A Delsarte–Yudin test of an eigenspace embedding of the Sylvester graph as a ground state of 1/r² on S¹⁵

N = 36 classical particles lie on the unit sphere in ℝ¹⁶, and r is the chord between two. The energy E sums 1/r² over all 630 pairs, and E₀ is its minimum. The candidate is the vertices of the Sylvester graph, which is distance-regular with intersection array {5, 4, 2; 1, 1, 4}, projected on the eigenspace 2 of its adjacency matrix and normalized.

Bounds are rounded outwards (lower ones down, upper ones up). Unlike other decimals, differences from a bound (also as percentages) use its printed value.

A vertex has 5, 20, 10 others at graph distances 1, 2, 3. The eigenvalue equation for the inner products t_i at distance i reads 5t₁ = 2, 1 + 4t₂ = 2t₁, t₁ + 2t₂ + 2t₃ = 2t₂, so they are 2/5, −1/20, −1/5. Their squares sum to 9/4 over all vertices, which confirms the dimension 36/(9/4) = 16.

With t = x·y = 1 − r²/2, a pair has f(t) = 1/(2 − 2t). The zonal polynomials of S¹⁵ are P₁ = t, P₂ = (16t² − 1)/15, P₃ = (6t³ − t)/5, P₄ = (120t⁴ − 36t² + 1)/85, P₅ = (88t⁵ − 40t³ + 3t)/51, … Decimals are calculated from unrounded values, and then rounded.
t | partners n | f | P₂ | P₃ | P₄ | P₅
−1/5 | 10 | 5/12 | −3/125 | 19/625 | −31/10625 | −321/53125
−1/20 | 20 | 10/21 | −8/125 | 197/20000 | 3643/340000 | −0.0028437
2/5 | 5 | 5/6 | 13/125 | −2/625 | −211/10625 | −478/53125
So E/N = ½ Σ n f = 125/14. The candidate's structure factors S_k = 1 + Σ n P_k are S₁ = 0, S₂ = 0, S₃ = 297/200, S₄ = 18459/17000, S₅ = 284823/340000, so it's a 2-design. Any configuration's S_k are sums of squares, and for h = Σ c_k P_k,
2E/N = 36c₀ − h(1) + Σ n (f − h) + Σ_(k≥1) c_k S_k.
A bound needs h ≤ f and c₁, c₂, … ≥ 0.

Interpolating f at its own −1/5, −1/5, −1/20, −1/20, 2/5, 2/5 gives Newton coefficients 5/12, 25/72, 125/378, 1250/3969, 6250/11907, 31250/35721, and h = 0.53707 + 0.61491 P₁ + 0.63275 P₂ + 0.72688 P₃ + (53125/122472) P₄ + (265625/523908) P₅. It proves E₀/N ≥ 7.941, and misses the candidate by (c₃S₃ + c₄S₄ + c₅S₅)/2 ≈ 0.988.

In an ideal 3-design, the 35 partners would have Σt = −1, Σt² = 5/4, Σt³ = −1. Gauss quadrature puts them at the roots of 76t² + 60t − 1, that is at −0.8058, 0.0163, with weights 1.91, 33.09. Let h touch f nearby. The divided differences of f at −2/3, −2/3, 0, 0 are
order 0: 3/10, 3/10, 1/2, 1/2
order 1: 9/50, 3/10, 1/2
order 2: 9/50, 3/10
order 3: 9/50
Newton's products expand as
t + 2/3 = 2/3 + P₁
(t + 2/3)² = 73/144 + (4/3) P₁ + (15/16) P₂
(t + 2/3)²t = 1/12 + (11/18) P₁ + (5/4) P₂ + (5/6) P₃
So h = 421/800 + (53/100) P₁ + (63/160) P₂ + (3/20) P₃. The slack f − h = (9/50)(t + 2/3)²t²/(1 − t) is nonnegative on [−1, 1). Hence E₀/N ≥ (36c₀ − h(1))/2 = (36 × 421/800 − 8/5)/2, and
8.672 ≤ E₀/N ≤ 8.929.

These bounds differ by 0.257, which is 52% of the 0.495 saved over random positions. Of the slack, 2.6% comes from t = −1/5, 0.6% from t = −1/20, 53.3% from t = 2/5 and 43.5% from S₃. The candidate is not a ground state: numerical descent reaches a verified E/N ≤ 8.689, which is below the candidate's E/N by 0.240, or 93% of the gap. So 8.672 ≤ E₀/N ≤ 8.689.

Lower degrees give 8.50 (degree 1, contacts at −0.029) and 8.65 (degree 2, contacts at −1, 0.007).